13 repelling beads joined by 21 springs

Classical beads a to m move in a plane. Each of the springs ab, bc, bg, bi, cd, cj, ck, de, dh, dm, ef, ei, ek, fg, fj, fl, gh, gk, hi, hj, ij has the energy r²/2, and each of the 78 pairs of beads adds −ln r, r being their distance. Springs can cross. Enclose the lowest energy E₀.

Bounds are rounded outwards (lower ones down, upper ones up), the best c down, and energies in other dimensions up. Unless stated otherwise, gaps come from the printed bounds.

For any w > 0, −ln r ≥ m(w) − wr²/2 with m = (1 + ln w)/2, and equality at w = 1/r². Giving each pair a weight w leaves Σ m(w) plus a quadratic form in the positions, with the matrix Ω = L − L(w), where L is the springs' graph Laplacian and L(w) that of the weights. So Ω ⪰ 0 proves E₀ ≥ Σ m(w).

Equal weights. The degrees are 1, 4, 4, 4, 4, 4, 4, 4, 4, 4, 3, 1, 1, and det(λ − L) = λ(λ⁴ − 14λ³ + 65λ² − 113λ + 50)²(λ⁴ − 14λ³ + 65λ² − 116λ + 65). Its lowest nonzero root, 0.6577, must cover the eigenvalue 13w of L(w), so w = 0.05059 (rounded down) and E₀ ≥ −77.38.

Paths. There are 21, 36, 18, 3 pairs at graph distances D = 1, 2, 3, 4. Try w = c/D². By Cauchy–Schwarz a pair's r² is at most D times the sum of r² along a shortest path, so it loads each spring there by c/D, shared equally among such paths. The loads, divided by c, are
ab dm fl: 1 + 3/2 + 6/3 + 2/4 = 5
bc bg cd de ef fg: 1 + 4/2 + 3/3 + 1/4 = 4.25
bi cj dh ei fj gh: 1 + 4/2 + 2/3 = 3.6667
ck ek gk: 1 + 3/2 + 1/3 = 2.8333
hi hj ij: 1 + 2/2 + 1/3 = 2.3333
Loads up to 1 keep Ω ⪰ 0, so c ≈ 0.2000. The unrounded c gives m ≈ −0.3047, −0.9979, −1.4033, −1.6910 and E₀ ≥ −72.66. Testing Ω directly allows c = 0.2785, for −59.75.

Free weights. E is convex in the Gram matrix of the beads, so its minimum in 12 dimensions is easy to find, and its unrounded distances give the best w, here rounded down.
pairs | D | r | w | m | r in 2D
ab dm fl | 1 | 2.383 | 0.176 | −0.3686 | 2.36–2.41
bc bg cd de ef fg | 1 | 2.052 | 0.237 | −0.2198 | 1.63–2.73
bi dh fj | 1 | 1.913 | 0.273 | −0.1491 | 1.35–2.22
cj ei gh | 1 | 2.097 | 0.227 | −0.2414 | 1.02–2.49
ck ek gk | 1 | 1.555 | 0.413 | 0.0578 | 0.89–1.75
hi hj ij | 1 | 1.195 | 0.7 | 0.3217 | 0.97–1.36
ac ag cm el em gl | 2 | 4.278 | 0.0546 | −0.9539 | 3.88–5.09
ai hm jl | 2 | 4.157 | 0.0578 | −0.9254 | 3.66–4.62
bd bf df | 2 | 3.949 | 0.0641 | −0.8737 | 3.61–4.31
be cf dg | 2 | 3.360 | 0.0885 | −0.7124 | 2.85–3.81
bh bj di dj fh fi | 2 | 2.795 | 0.127 | −0.5318 | 2.02–3.52
bk dk fk | 2 | 2.755 | 0.131 | −0.5163 | 1.43–3.47
ce cg eg | 2 | 1.884 | 0.281 | −0.1347 | 1.17–2.28
ch ci eh ej gi gj | 2 | 1.685 | 0.352 | −0.0221 | 0.90–2.07
hk ik jk | 2 | 2.512 | 0.158 | −0.4226 | 1.52–2.59
ad af bl bm dl fm | 3 | 6.129 | 0.0266 | −1.3134 | 5.72–6.55
ae cl gm | 3 | 5.725 | 0.0305 | −1.2450 | 5.23–6.17
ah aj hl il im jm | 3 | 5.077 | 0.0387 | −1.1260 | 4.42–5.94
ak kl km | 3 | 4.917 | 0.0413 | −1.0934 | 3.67–5.83
al am lm | 4 | 8.076 | 0.0153 | −1.5900 | 7.46–8.60
Ω has the diagonal 0.424, 2.422, 1.392, 2.422, 1.392, 2.422, 1.392, 0.849, 0.849, 0.849, 0.77, 0.424, 0.424, and exact elimination finds only the positive pivots 0.424, 0.821, 0.859, 1.88, 1.06, 1.71, 0.513, 0.008, 0.006, 0.006, 0.006, 0.001. So E₀ ≥ −48.69. Weights of 14 digits (0.02 s) give −48.61, and with the best of 150 descents in 2D,
−48.61 ≤ E₀ ≤ −45.60.

Relative to the spring energy, which the virial theorem fixes at 39, the gap is 81% with equal weights, 69% with paths, 36% with the best c and 7.7% with free weights. The relaxed optimum spans 5 dimensions (numerically), with Σx² = 42.6, 42.6, 5.22, 0.326, 0.326 along its principal axes. The trial has Σx² = 53.6, 39.9. Of the gap, from unrounded values, 4.6% is the quadratic form Ω, and the tangents lose 95.4%, led by the rows of ch (17.1%), cj (13.0%) and bk (11.9%). The best energies found in 1D (−21.86) and in 3D (−48.57) obey the same bound.